Completing the square for H₅⁴⁺ as a piece of the body-centred cubic lattice

Nuclei 1–5, each of charge 1, are fixed at (0,0,0), (0,0,2), (0,2,2), (1,1,1) and (2,2,2), in units of 3/√3. An electron in ℝ³, at distances r₁, …, r₅ from them, has H = −½Δ − 1/r₁ − … − 1/r₅ in atomic units. We bound its ground energy E from below by an inequality that holds point by point.

Bounds are rounded outwards (lower ones down, upper ones up). Gaps, and the percentages of them closed, come from the printed numbers.

For any real vector field F, ‖∇ψ + Fψ‖² ≥ 0 shows that E is at least the infimum of W = V + ½div F − ½|F|², V being H's potential. With unit vectors uᵢ pointing away from the nuclei, div uᵢ = 2/rᵢ. So F = u₁ + u₂ + u₃ + u₄ + u₅ cancels V exactly, but reaches |F| = 5 far away and proves only E ≥ −12.5.

The point group C₂ makes the sites within {1,5} and {2,3} equivalent. The distances are
site | to 1 | to 2 | to 3 | to 4 | to 5
1 | 0 | 3.46 | 4.90 | 3 | 6
2 | 3.46 | 0 | 3.46 | 3 | 4.90
4 | 3 | 3 | 3 | 0 | 3

Keep those cusps but let F = Σ fᵢuᵢ weaken with tᵢ = rᵢ/(rᵢ + 3). Then V + ½div F = Σ [(fᵢ − Zᵢ)/rᵢ + ½uᵢ·∇fᵢ], Zᵢ being the charges. Tuning the coefficients, and then searching among round ones nearby, gives
f₁ = 1 − 2.6t₁ − 4t₁² + 0.4t₁t₂ + 0.1t₁t₃ + 0.5t₁t₄ + 0.8t₁t₅,
f₂ = 1 − 2.5t₂ − 1.9t₂² + 1.5t₂t₁ + 1.3t₂t₃ + 1.2t₂t₄ + 0.3t₂t₅,
f₄ = 1 − 0.9t₄ + 0.9t₄² + 1.8t₄(t₁+t₅) + 1.6t₄(t₂+t₃),
and the others by symmetry. Far away every t is 1, so Σ fᵢ = 2×(−3.8) + 2×0.9 + 7.8 = 2 and W = −2. At some nearer points, in floating point, with W from the two rounded columns before it:
point | all tᵢ | all fᵢ | V + ½div F | ½F² | W
centroid | 0.51 0.43 0.43 0.25 0.51 | −1.00 0.34 0.34 1.63 −1.00 | −1.771 | 0.163 | −1.934
midway 1–4 | 0.33 0.49 0.56 0.33 0.60 | −0.01 0.21 0.15 1.92 −1.58 | −1.586 | 0.158 | −1.744
midway 2–4 | 0.49 0.33 0.49 0.33 0.56 | −0.84 0.60 0.21 1.87 −1.25 | −1.739 | 0.070 | −1.809
midway 1–2 | 0.37 0.37 0.56 0.45 0.63 | −0.15 0.57 0.16 2.25 −1.76 | −1.602 | 0.265 | −1.867
midway 2–3 | 0.56 0.37 0.37 0.45 0.56 | −1.25 0.57 0.57 2.22 −1.25 | −1.645 | 0.200 | −1.845
At a nucleus W stays finite, but can depend on the direction of approach: −1.89 ± 0.14 at 1, −1.92 ± 0.11 at 2 and −1.93 ± 0.08 at 4. The lowest value that a search finds is −2.026, at the distances 3.5, 0.37, 3.5, 3.2, 5.2 from the nuclei. Points prove nothing between them, so interval arithmetic covers space, up to symmetry, with about 400000 boxes, and proves W ≥ −2.03 in all of them and beyond. Hence E ≥ −2.03.

W is concave in the coefficients, so tuning them is a convex problem. The proved floors below come from unrounded coefficients, tuned with a penalty on their size and a margin far away to spare boxes; the last column is the optimum without those, on sample points and uncertified. If ten million boxes give no proof, the penalty is raised, and the table counts only the last try. Gaps are measured from the top of −1.9099 ≤ E ≤ −1.9016, which 11 Sturmian shells give in 1.6 s.
terms in fᵢ | coefficients | E ≥ | gap/(−E) | boxes | time | optimum
tᵢ | 3 | −3.06 | 61% | 3000 | 0.3 s | −3.02
up to tᵢ² | 6 | −2.78 | 46% | 200000 | 0.5 s | −2.75
up to tᵢ⁴ | 12 | −2.12 | 11% | 100000 | 0.5 s | −2.11
up to tᵢ², tᵢtⱼ | 16 | −1.999 | 5.1% | 2000000 | 6.6 s | −1.997
up to tᵢ³, tᵢtⱼ | 19 | −1.988 | 4.5% | 900000 | 4.0 s | −1.984
up to tᵢ⁴, tᵢtⱼ, tᵢ²tⱼ, tᵢtⱼ² | 42 | −1.941 | 2.1% | 10000000 | 34 s | −1.933

From the optimum −2.75, two more powers of tᵢ close 75% of the gap, and the products tᵢtⱼ instead close 89%. Leaving out one product and its symmetric partners lowers the optimum −1.997 to −2.049 for t₂t₄ (3 apart), −2.031 for t₂t₃ (3.46 apart), −2.024 for t₁t₄ (3 apart) and −2.021 for t₁t₂ (3.46 apart), but widens the fourth row's optimal gap by under a fifth for t₁t₃ (4.90 apart) or t₁t₅ (6 apart).